Building the Kantorovich potential of five electrons on 11 sites of a triangular lattice

A finite lattice model has five electrons, at most one per site. Along two unit vectors at 60°, the sites are A (2,0), B (3,0), C (4,0), D (1,1), E (2,1), F (3,1), G (0,2), H (1,2), J (2,2), K (3,2), L (0,3):

    A B C
   D E F
  G H J K
   L

The softened Coulomb pair energy 200/√(r² + 1) is rounded to w = 141, 100, 89, 71, 63, 55, 53 at squared distances r² = 1, 3, 4, 7, 9, 12, 13. The mean occupations are ρ = A 0.7, B 0.3, C 0.2, D 0.5, E 0.2, F 0.5, G 0.3, H 0.3, J 0.7, K 0.8, L 0.5. A plan is a mixture of configurations (lists of occupied sites) with these means, and V is the least mean repulsion of any plan. No quantum state with these occupations has less.

The pair energies are
    B   C   D   E   F   G   H   J   K   L
A 141  89 141 141 100  89 100  89  71  71
B     141 100 141 141  71  89 100  89  63
C          71 100 141  55  71  89 100  53
D             141  89 141 141 100  71 100
E                 141 100 141 141 100  89
F                      71 100 141 141  71
G                         141  89  63 141
H                             141  89 141
J                                 141 100
K                                      71

Given any potential u on the sites, call a configuration's repulsion minus its sum of u its net energy. If c is the lowest of the 462 net energies, averaging gives V ≥ c + Σ u_i ρ_i. Start from the potential of ρ less the one unit of charge nearest the site (its own first), rounded: u = A 378, B 398, C 324, D 407, E 485, F 441, G 347, H 444, J 448, K 374, L 323. The lowest is BEGHK, with c = 1024 − 398 − 485 − 347 − 444 − 374 = −1024, so V ≥ −1024 + 1981.4 = 957.4.

If every lowest configuration has at most k electrons in a set S, but ρ(S) > k, raising u on S by δ gains δ(ρ(S) − k), until a fuller configuration ties. Each step scans many sets for an S with a large gain. It lists the configurations that are lowest, then one that ties with them soonest and its present net energy. A site written twice counts double, and is raised by 2δ.
1. S = ACJ has ρ = 1.6 but gets none from BEGHK. AFGHK has 1 there, at 965 − 378 − 441 − 347 − 444 − 374 = −1019, so δ = 5. Now u = (383, 398, 329, 407, 485, 441, 347, 444, 453, 374, 323), c = −1024, V ≥ 965.4.
2. S = ACDFJK has ρ = 3.4 but gets at most 3 from AFGHK, BEGHK. ACGJK has 4 there, at 875 − 383 − 329 − 347 − 453 − 374 = −1011, so δ = 13. Now u = (396, 398, 342, 420, 485, 454, 347, 444, 466, 387, 323), c = −1063, V ≥ 970.6.
3. S = ABDEHJ has ρ = 2.7 but gets 2 from ACGJK, AFGHK. BDJKL has 3 there, at 935 − 398 − 420 − 466 − 387 − 323 = −1059, so δ = 4. Now u = (400, 402, 342, 424, 489, 454, 347, 448, 470, 387, 323), c = −1071, V ≥ 973.4.
4. S = AEL has ρ = 1.4 but gets 1 from ACGJK, AFGHK, BDJKL. ADFJL has 2 there, at 1002 − 400 − 424 − 454 − 470 − 323 = −1069, so δ = 2. Now u = (402, 402, 342, 424, 491, 454, 347, 448, 470, 387, 325), c = −1073, V ≥ 974.2.
5. S = ABCEFHJKL has ρ = 4.2 but gets 4 from ACGJK, ADFJL, AEGJK, AFGHK, BDJKL, CDEKL. ACHJK has 5 there, at 980 − 402 − 342 − 448 − 470 − 387 = −1069, so δ = 4. Now u = (406, 406, 346, 424, 495, 458, 347, 452, 474, 391, 329), c = −1089, V ≥ 975.
6. S = BCEFFJK has ρ = 3.2 but gets 3 from ACGJK, ACHJK, ADFJL, AEGJK, AFGHK, BDJKL, CDEKL. BDFJL has 4 there, at 1005 − 406 − 424 − 458 − 474 − 329 = −1086, so δ = 3. Now u = (406, 409, 349, 424, 498, 464, 347, 452, 477, 394, 329), c = −1098, V ≥ 975.6.
7. S = AABBCDEFK has ρ = 4.2 but gets 4 from ACGJK, ACHJK, ADFJL, AEGJK, AFGHK, BDFJL, BDJKL, CDEKL. ACEHK has 5 there, at 1002 − 406 − 349 − 498 − 452 − 394 = −1097, so δ = 1. Now u = (408, 411, 350, 425, 499, 465, 347, 452, 477, 395, 329), c = −1102, V ≥ 975.8.
8. S = ABCEFFJKKL has ρ = 5.2 but gets 5 from ACEHK, ACGJK, ACHJK, ADFHK, ADFJL, AEGJK, AFGHK, BDFJL, BDJKL, CDEKL. AEFKL has 7 there, at 996 − 408 − 499 − 465 − 395 − 329 = −1100, so δ = 2/2 = 1. Now u = (409, 412, 351, 425, 500, 467, 347, 452, 478, 397, 330), c = −1107, V ≥ 976.

The lowest configurations can now be mixed into ρ, and such a plan attains the bound:
probability | configuration | repulsion | sum of u
0.2 | BDJKL | 100 + 100 + 89 + 63 + 100 + 71 + 100 + 141 + 100 + 71 = 935 | 2042
0.1 | ACGJK | 89 + 89 + 89 + 71 + 55 + 89 + 100 + 89 + 63 + 141 = 875 | 1982
0.1 | ACHJK | 89 + 100 + 89 + 71 + 71 + 89 + 100 + 141 + 89 + 141 = 980 | 2087
0.1 | ADFHK | 141 + 100 + 100 + 71 + 89 + 141 + 71 + 100 + 141 + 89 = 1043 | 2150
0.1 | ADFJL | 141 + 100 + 89 + 71 + 89 + 100 + 100 + 141 + 71 + 100 = 1002 | 2109
0.1 | AEFKL | 141 + 100 + 71 + 71 + 141 + 100 + 89 + 141 + 71 + 71 = 996 | 2103
0.1 | AEGJK | 141 + 89 + 89 + 71 + 100 + 141 + 100 + 89 + 63 + 141 = 1024 | 2131
0.1 | AFGHK | 100 + 89 + 100 + 71 + 71 + 100 + 141 + 141 + 63 + 89 = 965 | 2072
0.1 | BDFJL | 100 + 141 + 100 + 63 + 89 + 100 + 100 + 141 + 71 + 100 = 1005 | 2112
Hence V = 0.2·935 + 0.1·875 + 0.1·980 + 0.1·1043 + 0.1·1002 + 0.1·996 + 0.1·1024 + 0.1·965 + 0.1·1005 = 976, which is 175.4 below the mean field, Σ_{i<j} w_ij ρ_i ρ_j = 1151.4. Relative to that 175.4, the gap was 11% initially, 3.1% after step 2, 1.0% after step 4, 0.23% after step 6 and 0.11% after step 7.